Three strictly correlated electrons in a row of two model atoms

On a continuous line, the density ρ is a sum of normalized peaks, with weights 0.5 for exp(−|x|) and 2.5 for exp(−2|x − 5|). Pairs at distance d repel with w = 1/d. V is the least mean repulsion of any plan, a joint distribution of the three positions with density ρ.

Bounds on the repulsion are rounded outwards (lower ones down, upper ones up), but the terms of a sum to the nearest. Gaps come from the printed numbers.

Let N(x) be the mean number to the left of x. For falling, convex w, Seidl's plan is optimal (Colombo, De Pascale and Di Marino): draw t uniformly from (0, 1), and put the electrons where N(x) = t, t + 1 and t + 2. It keeps the count in every interval as steady as whole numbers allow. Here the electrons' territories meet at x = 4.54 and 5.11.

To bound its energy, cut t into K equal slices. Since w is convex, a pair's mean repulsion in a slice is at least w at its mean distance (Jensen), and at most the chord of w there, drawn across all distances that the positions' ranges allow (w at the least, if they are unbounded). For K = 5, with the chords from unrounded positions:
t | ranges of the positions | mean positions | repulsion ≥ | ≤
0 to 0.2 | −∞ to −0.22, 4.54 to 4.71, 5.11 to 5.22 | −1.223, 4.633, 5.166 | 0.171 + 0.157 + 1.876 ≥ 2.20 | 2.41
0.2 to 0.4 | −0.22 to 0.91, 4.71 to 4.84, 5.22 to 5.37 | 0.264, 4.777, 5.293 | 0.222 + 0.199 + 1.938 ≥ 2.35 | 2.51
0.4 to 0.6 | 0.91 to 3.77, 4.84 to 4.94, 5.37 to 5.57 | 2.548, 4.889, 5.463 | 0.427 + 0.343 + 1.742 ≥ 2.51 | 2.96
0.6 to 0.8 | 3.77 to 4.29, 4.94 to 5.02, 5.57 to 5.92 | 4.07, 4.98, 5.72 | 1.099 + 0.606 + 1.351 ≥ 3.05 | 3.34
0.8 to 1 | 4.29 to 4.54, 5.02 to 5.11, 5.92 to ∞ | 4.429, 5.065, 6.420 | 1.572 + 0.502 + 0.738 ≥ 2.81 | 3.66

Averaging over the slices, with the last upper bound standing for V in gap/V:
K | V ≥ | V ≤ | gap/V | time
1 | 1.97 | no bound | – | 0.01 s
2 | 2.47 | 5.08 | 98.9% | <0.01 s
5 | 2.584 | 2.976 | 15% | 0.01 s
20 | 2.634 | 2.667 | 1.3% | 0.05 s
100 | 2.63803 | 2.64040 | 0.090% | 0.2 s
500 | 2.638307 | 2.638543 | 0.0089% | 1 s

The dual certificate is the Kantorovich potential u, whose slope at x is the leftward force from the other electrons when one is at x. With u(−∞) = 0, uncertified and from unrounded positions:
x | ρ | N(x) | the others | u′ | u
−3 | 0.012 | 0.012 | 4.6, 5.1 | 0.03 | 0.26
−2 | 0.034 | 0.034 | 4.6, 5.1 | 0.04 | 0.29
−1 | 0.092 | 0.092 | 4.6, 5.2 | 0.06 | 0.34
0 | 0.25 | 0.250 | 4.7, 5.3 | 0.08 | 0.41
1 | 0.093 | 0.408 | 4.8, 5.4 | 0.12 | 0.51
2 | 0.040 | 0.469 | 4.9, 5.4 | 0.21 | 0.67
3 | 0.058 | 0.510 | 4.9, 5.5 | 0.44 | 0.97
4 | 0.34 | 0.665 | 5.0, 5.7 | 1.44 | 1.78
5 | 2.5 | 1.748 | 4.2, 5.8 | −0.01 | 4.38
6 | 0.34 | 2.830 | 4.3, 5.0 | −1.43 | 1.74
7 | 0.046 | 2.977 | 4.5, 5.1 | −0.44 | 0.93

Moving the peaks, with their shapes fixed (K = 200):
centres | V ≥ | V ≤
0, 2.5 | 2.92043 | 2.92143
0, 3.75 | 2.73302 | 2.73392
0, 7.5 | 2.55358 | 2.55444
0, 10 | 2.51633 | 2.51728